Contact forces on a line: energy bounds for AAABBB with masses 2 : 3

Particles on a continuous line, at zero total momentum, have H = Σpᵢ²/2mᵢ − Σgᵢⱼ δ(xᵢ − xⱼ), with ħ = 1, masses m_A = 2 and m_B = 3, and couplings g_AA = −1, g_AB = 4 and g_BB = 3. Like particles are bosons. Bound the bottom E of the spectrum of AAABBB, and test its stability.

Bounds given as decimals are rounded outwards (lower ones down, upper ones up), and decimal values of ε down. Percentages come from the printed numbers.

Pairs. If the kinetic energy is shared out as Σaᵢⱼpᵢⱼ², with pᵢⱼ conjugate to xᵢ − xⱼ, each attractive pair contributes at least −g²/4a. With μ the reduced mass, the naive a = 1/(10μ) drops the pairs' overall motion, and Hall and Post's a = (mᵢ + mⱼ)/(2μΣm) does not. Their optimized version also mixes spectators' momenta into each pᵢⱼ (particles are numbered alphabetically). Percentages are gaps to the best upper bound, relative to its size.
The attractive pairs AB and BB get a = (1/12, 1/15) and E ≥ 9 × (−48) + 3 × (−135/4) = −2133/4 (183%), or a = (5/36, 2/15) and E ≥ 9 × (−144/5) + 3 × (−135/8) = −12393/40 (65%). With p₁₄ = (p₁ − p₄)/2 − (21/116)(p₂ + p₃) − (7/58)(p₅ + p₆) and p₄₅ = (p₄ − p₅)/2, the shares can be a = (0.1796, 0.1188), rounded down, and E ≥ −257.3 (37%).

Orderings. Cut space into the orderings of the particles, and split each contact's g into shares y and y′ for the two orderings that meet there. In one ordering, give the particles numbers u that step up by y from left to right. Completing the squares |∂ᵢΨ + 2mᵢuᵢΨ|², with Σmu shifted to 0, absorbs those shares and leaves the energy ε = −2[Σmu² − (Σmu)²/Σm], so E ≥ min ε. One choice is y = g/2. Another is Barta's, 2mᵢuᵢ = −∂ᵢ ln ψ for ψ = exp(−Σκᵢⱼ|xᵢ − xⱼ|) with κ = μg, and then ε is ψ's local energy. Mirror images are counted together.
Here κ = −1 (AA), 24/5 (AB) and 9/2 (BB).
ordering | ε for y = g/2 | 2mu from ψ | its ε
AAABBB | −469/5 | −62/5, −72/5, −82/5, 27/5, 72/5, 117/5 | −1441/5
AABABB | −1159/5 | −62/5, −72/5, −21/5, −34/5, 72/5, 117/5 | −1153/5
AABBAB | −1051/5 | −62/5, −72/5, −21/5, 24/5, 14/5, 117/5 | −4757/25
AABBBA | −781/5 | −62/5, −72/5, −21/5, 24/5, 69/5, 62/5 | −4181/25
ABAABB | −781/5 | −62/5, −69/5, −24/5, −34/5, 72/5, 117/5 | −5333/25
ABABAB | −1744/5 | −62/5, −69/5, −24/5, 24/5, 14/5, 117/5 | −173
ABABBA | −1411/5 | −62/5, −69/5, −24/5, 24/5, 69/5, 62/5 | −3749/25
ABBAAB | −781/5 | −62/5, −69/5, −24/5, 24/5, 14/5, 117/5 | −173
BAAABB | −361/5 | −117/5, −14/5, −24/5, −34/5, 72/5, 117/5 | −5909/25
BAABAB | −1051/5 | −117/5, −14/5, −24/5, 24/5, 14/5, 117/5 | −4901/25
Halving is limited by ABABAB, where u = (0, 2, 4, 6, 8, 10) and E ≥ −2[580 − 78²/15] = −1744/5 (85%). Barta's choice is limited by AAABBB, and gives E ≥ −1441/5 (53%).

Best shares. Maximizing min ε, with y + y′ ≥ g at each contact, is a convex problem, whose solution is rounded here. The last column compares its multipliers with the orderings' probabilities in the best one-term trial state, each rounded so that they add up to 1.
ordering | y | ε | probability
AAABBB | −0.5, −0.5, 3.725, 1.5, 1.5 | −189.8 | 0.086 / 0.064
AABABB | −0.5, 2.225, 0.275, 2.915, 1.5 | −189.7 | 0.094 / 0.079
AABBAB | −0.5, 2.506, 1.5, 1.085, 2.22 | −189.8 | 0.111 / 0.106
AABBBA | −0.5, 2.806, 1.5, 1.5, 1.78 | −189.7 | 0.161 / 0.174
ABAABB | 0.913, 1.775, −0.5, 3.231, 1.5 | −189.8 | 0.084 / 0.079
ABABAB | 1.082, 1.494, 1.605, 0.769, 2.447 | −189.8 | 0.100 / 0.106
ABABBA | 1.301, 1.194, 2, 1.5, 1.553 | −189.8 | 0.151 / 0.174
ABBAAB | 1.334, 1.5, 2.395, −0.5, 2.699 | −189.8 | 0.098 / 0.106
BAAABB | 3.087, −0.5, −0.5, 3.515, 1.5 | −189.7 | 0.052 / 0.048
BAABAB | 2.918, −0.5, 2, 0.485, 2.666 | −189.8 | 0.063 / 0.064
So E ≥ −189.8 (0.90%, 0.1 s).

Upper bounds. The state exp(−Σ c × gap between neighbours) is continuous if each rate c depends only on the two groups that the gap separates, and an ordering then has weight Π1/c, as does its mirror image.
Barta's ψ has c = 62/5 (A|AABBB), 117/5 (B|AAABB), 134/5 (AA|ABBB), 131/5 (AB|AABB), 189/5 (BB|AAAB), 216/5 (AAA|BBB) and 31 (AAB|ABB), and the weighted mean of its ε gives E ≤ −185.8. Rates (14, 23, 27, 27, 36, 40, 32) give −187.4, and a sum of six such terms gives −188.1 (6.5 s).

Result. The same method bounds the fragments, whose energies are the break-up thresholds. For the whole cluster, −189.8 ≤ E ≤ −188.1. The thresholds obey E(AABBB) ≥ −136.9, E(AAABB) ≥ −86.4, E(ABBB) + E(AA) ≥ −81.9 and E(AABB) + E(AB) ≥ −71.3, and the rest are no lower than the last, so AAABBB is stable by at least 51.